A particle in a floor plan of 14 rectangles

· · A · ·
B · C D E
F G H I J
K L M N ·

The columns are 1, 2, 3, 3 and 1 wide, and the rows, from the top, 1, 2, 1 and 3 high. Bound the lowest eigenvalue λ of the continuum −∇² in the lettered region, with ψ = 0 on its walls. Then bound the probabilities of some well-occupied rectangles.

Bounds, including those on probabilities, are rounded outwards (lower ones down, upper ones up). Gaps and the probabilities' ranges come from the printed bounds.

Enlarging the region lowers λ, so the enclosing 10×7 box gives λ ≥ π²(1/100 + 1/49) ≥ 0.3001. Rounding it into a disc of the same area 56 also lowers it (Faber–Krahn), so λ ≥ 2.4048²π/56 ≥ 0.3244. Along a wall-to-wall chord of length ℓ, the kinetic energy is at least π²/ℓ² per unit probability. Summed over the axis-parallel chords through a point, 1/ℓ² is 1/100 + 1/49 = 149/4900 in H; 1/81 + 1/49 = 130/3969 in M; 1/100 + 1/36 = 17/450 in F and I; 1/81 + 1/36 = 13/324 in K and N; 1/49 + 1/49 = 2/49 in C; 1/49 + 1/36 = 85/1764 in D; and no less in A, B, E, G, J and L. So λ ≥ 149π²/4900 ≥ 0.3001.

The inscribed 6×6 rectangle CDHIMN gives λ ≤ π²/18 ≤ 0.5484. A better trial state mixes the normalized ground states of four rectangles, each extended by zero: u₁ on CDHIMN (6×6, level 0.5484), u₂ on FGHIKLMN (9×4, level 0.7387), u₃ on ACHM (3×7, level 1.299) and u₄ on CDEHIJ (7×3, level 1.299). Where they overlap, (∫uᵢuⱼ, ∫∇uᵢ·∇uⱼ) is (0.656, 0.260) for u₁u₂; (0.578, 0.276) for u₁u₃ and u₁u₄; (0.498, 0.162) for u₂u₃; (0.0545, −0.257) for u₂u₄; (0.357, 0.145) for u₃u₄. These are rounded to the safe side, and ψ = 10u₁ + 6u₂ + u₃ + 2u₄ has ∫ψ² ≥ 263.112 and ∫|∇ψ|² ≤ 132.0442, so λ ≤ 0.5019.

Hersch's method gives each shared edge its own number p, and adds p∫ψ² over that edge to the energy on one side and −p∫ψ² on the other, which changes nothing in total. Each rectangle then separates into intervals with these Robin coefficients at their ends (∞ at walls), and λ is at least the lowest rectangle's level. The table gives each interval's two coefficients and its ground state, with rounded constants and coordinates measured within the rectangle, and adds up the exact levels, each rounded down.

rectangle | x ends: ground state | y ends: ground state | level ≥
A | (∞, ∞): sin(πx/3) | (−1.21, ∞): sinh(0.811(1−y)) | 1.096 − 0.658 = 0.438
B | (∞, ∞): sin(πx) | (−3.07, ∞): sinh(3.07(2−y)) | 9.869 − 9.425 = 0.444
C | (∞, 0.21): sin(0.631x) | (−0.32, 1.21): sin(0.190(2−y) + 0.16) | 0.397 + 0.036 = 0.433
D | (−0.21, 1): sin(0.172(3−x) + 0.17) | (−0.2, ∞): sin(0.632(2−y)) | 0.029 + 0.399 = 0.428
E | (−1, ∞): (1−x) | (−0.17, ∞): sin(0.659(2−y)) | 0.434
F | (∞, −0.71): sin(0.906x) | (−0.91, 3.07): sinh(0.610(1−y) + 0.20) | 0.821 − 0.373 = 0.448
G | (0.71, −0.97): cosh(0.976x + 0.92) | (−0.49, ∞): sin(1.18(1−y)) | −0.953 + 1.382 = 0.429
H | (0.97, 0.07): sin(0.436x + 0.42) | (−0.04, 0.32): cos(0.494y + 0.081) | 0.190 + 0.244 = 0.434
I | (−0.07, 1.68): sin(0.388(3−x) + 0.23) | (0.09, 0.2): cos(0.530y − 0.17) | 0.150 + 0.280 = 0.430
J | (−1.68, ∞): sinh(1.53(1−x)) | (∞, 0.17): sin(1.67y) | −2.339 + 2.795 = 0.456
K | (∞, −1.07): sinh(0.461x) | (∞, 0.91): sin(0.806y) | −0.213 + 0.649 = 0.436
L | (1.07, −0.42): sinh(0.296x + 0.28) | (∞, 0.49): sin(0.722y) | −0.088 + 0.521 = 0.433
M | (0.42, 0.08): cos(0.360x − 0.86) | (∞, 0.04): sin(0.548y) | 0.129 + 0.300 = 0.429
N | (−0.08, ∞): sin(0.467(3−x)) | (∞, −0.09): sin(0.459y) | 0.218 + 0.210 = 0.428

Hence λ ≥ 0.428, set by D and N. Subdividing tightens this. Each row below uses the optimal p on its grid for the lower bound, and Rayleigh–Ritz with piecewise biquadratic functions for the upper one. Graded parts grow as 1:3:5:… from both ends.

parts per side | numbers p | functions | lower | upper | gap/upper | time
1 | 18 | 37 | 0.431 | 0.459 | 6.1% | 7 ms
2 equal | 92 | 185 | 0.439 | 0.454 | 3.3% | 20 ms
4 equal | 408 | 817 | 0.4449 | 0.4518 | 1.5% | 40 ms
8 equal | 1712 | 3425 | 0.4481 | 0.4512 | 0.69% | 0.2 s
8 graded | 1712 | 3425 | 0.4494 | 0.4510 | 0.35% | 0.2 s
16 graded | 7008 | 14017 | 0.45041 | 0.45085 | 0.098% | 1.0 s

The certificate's 0.428 closes 82% of the gap between Faber–Krahn's 0.3244 and the upper bound 0.45085.

Add a potential ±v where the ground state has probability P. As a trial state it gives λ(±v) ≤ λ ± vP, so with λ ≤ 0.45085, Hersch's lower bounds on λ(+v) and λ(−v) confine P.

place | v | λ(+v) ≥ | λ(−v) ≥ | proved range of P | best trial state
M | 0.05 | 0.46464 | 0.43467 | 27.5% to 32.4% | 30.0%
N | 0.1 | 0.46621 | 0.43167 | 15.3% to 19.2% | 17.2%
H | 0.1 | 0.46578 | 0.43352 | 14.9% to 17.4% | 16.1%
I | 0.1 | 0.46141 | 0.43782 | 10.5% to 13.1% | 11.8%